16 s and d bosons between the U(5), O(6) and SU(3) limits: the lowest L = 2 level

In the interacting boson model of a nucleus, 16 bosons occupy one s and five d states. With n_d the number of d bosons, d̃_m = (−1)^m d_(−m) and T_k = [d† × d̃] coupled to rank k,
H = 30 n_d − Q·Q + n_d², Q = d†s + s†d̃ − 0.8 (√7/2) T₂,
in units of the quadrupole strength. Bound E, the lowest energy with angular momentum L = 2.

After allowing for any numerical error, bounds are rounded outwards (lower ones down, upper ones up), and gaps come from the printed numbers. In the pair matrices, diagonal elements are rounded down, and the others away from zero.

Q = 0.2 Q′ + 0.8 Q″ mixes generators of O(6) and SU(3), so Q·Q = 0.2 Q′·Q′ + 0.8 Q″·Q″ − 0.28 T₂·T₂. In the labels σ of O(6) and τ of O(5), Q′·Q′ = σ(σ + 4) − τ(τ + 3), while Q″·Q″ = C/2 − 3L(L + 1)/8 with the SU(3) Casimir C = λ² + μ² + λμ + 3λ + 3μ, and T₂·T₂ = [4n_d(n_d + 5) − 4τ(τ + 3) + L(L + 1)]/14. So at L = 2, H = f − 0.2 σ(σ + 4) − 0.4 C, with f = 30.4 n_d + 1.08 n_d² + 0.12 τ(τ + 3) + 1.92, and E is at least the sum of the parts' minima. This L allows τ = 1, 2, 4, 5, 7, … with n_d = τ, τ + 2, …, and f is least at n_d = 1, τ = 1. With σ ≤ 16 and C ≤ 32·35 (at λ = 32, μ = 0), E ≥ 33.88 − 64 − 448 ≥ −478.12. The first two parts both conserve τ, and together are tridiagonal in n_d, since σ(σ + 4) = 16·20 − P†P with P = d̃·d̃ − s². At τ = 1 the diagonal is (11.88, 73.32, 146.6, 231.72, 328.68, 437.48, 558.12, 690.6) and the off-diagonal −0.2·(√2940, √5616, √7260, √7488, √6300, √4080, √1596), with no eigenvalue below 9.97. Next, τ = 2 has none below 38.70, τ = 4 none below 104.83 and τ = 5 none below 142.17, nor do the remaining τ. So E ≥ 9.97 − 448 ≥ −438.03.

H is also a sum over 120 pairs, once one-body terms are shared among 15 partners. On the pair states (s², d²) of spin 0, (sd, d²) of spin 2 and d² of spin 4, the pair Hamiltonian, rounded so that its lowest eigenvalues can only fall, is [−0.6667, −4.4722; −4.4722, 3.6106], [−0.408, 2.9934; 2.9934, 6.3306] and 5.2106, with lowest eigenvalues ≥ −3.4854, −1.5457 and 5.2106. So E ≥ 120·(−3.4854) ≥ −418.25. Fixing ⟨L·L⟩ = 6 gives −236.98. That optimum is no state, since its unrounded moments give ⟨|d†s − s†d̃|²⟩ ≈ −198 and ⟨T₃·T₃⟩ ≈ −19.

Squares of one-body operators can't be negative, so they can be subtracted from H first, as can any multiple of L·L − 6, which vanishes in this sector. The best choice, rounded, is O₁†·O₁ + 0.7892 (L·L − 6), with O₁ = −0.295 d†s + 0.458 s†d̃ + 0.127 (√7/2) T₂. The pair matrices become [−0.6853, −3.868; −3.868, 12.4009], [−1.0259, 2.9546; 2.9546, 10.4543] and −1.7427, with lowest eigenvalues ≥ −1.7431, −1.7417 and −1.7427. So E ≥ 120·(−1.7431) ≥ −209.18. Unrounded, the bound is −209.09. Reoptimized, it falls to −212.53 without the squares of rank 2, while any other one kind can be left out to these digits.

The lowest L = 2 states of the three symmetry limits, and diagonalization (885 states), give upper bounds. The relaxations' moments are uncertified.
source | bound on E | ⟨n_d⟩ | ⟨n_d²⟩ | ⟨Q·Q⟩
U(5) vibrator | ≤ −76.11 | 1.00 | 1.00 | 107.12
O(6) γ-soft rotor | ≤ −73.43 | 7.18 | 55.82 | 344.54
SU(3) rotor | ≤ −66.78 | 10.35 | 110.98 | 488.41
diagonalization | ≤ −204.00 | 5.22 | 31.21 | 391.88
with squares (30 ms) | ≥ −209.09 | 4.92 | 30.98 | 387.65
pairs and L·L (20 ms) | ≥ −236.98 | 2.82 | 45.08 | 366.59
So −209.09 ≤ E ≤ −204.00, with the lower bound from the unrounded squares, which aren't printed. Relative to the quadrupole energy 391.88, the gaps are 70% for the separate Casimirs, 60% for the tridiagonal bound, 8.4% for pairs with ⟨L·L⟩ fixed and 1.3% with squares.

Two lower bounds and the upper bound, for even L up to 8:
L | tridiagonal | with squares | E ≤
0 | −465.73 | −213.82 | −209.48
2 | −438.03 | −209.09 | −204.00
4 | −404.82 | −198.04 | −191.45
6 | −366.15 | −180.66 | −172.14
8 | −322.05 | −156.95 | −146.35
E(2) − E(0) lies between 0.39 and 9.82, and the ratio [E(4) − E(0)]/[E(2) − E(0)] between 1.60 and 46.24.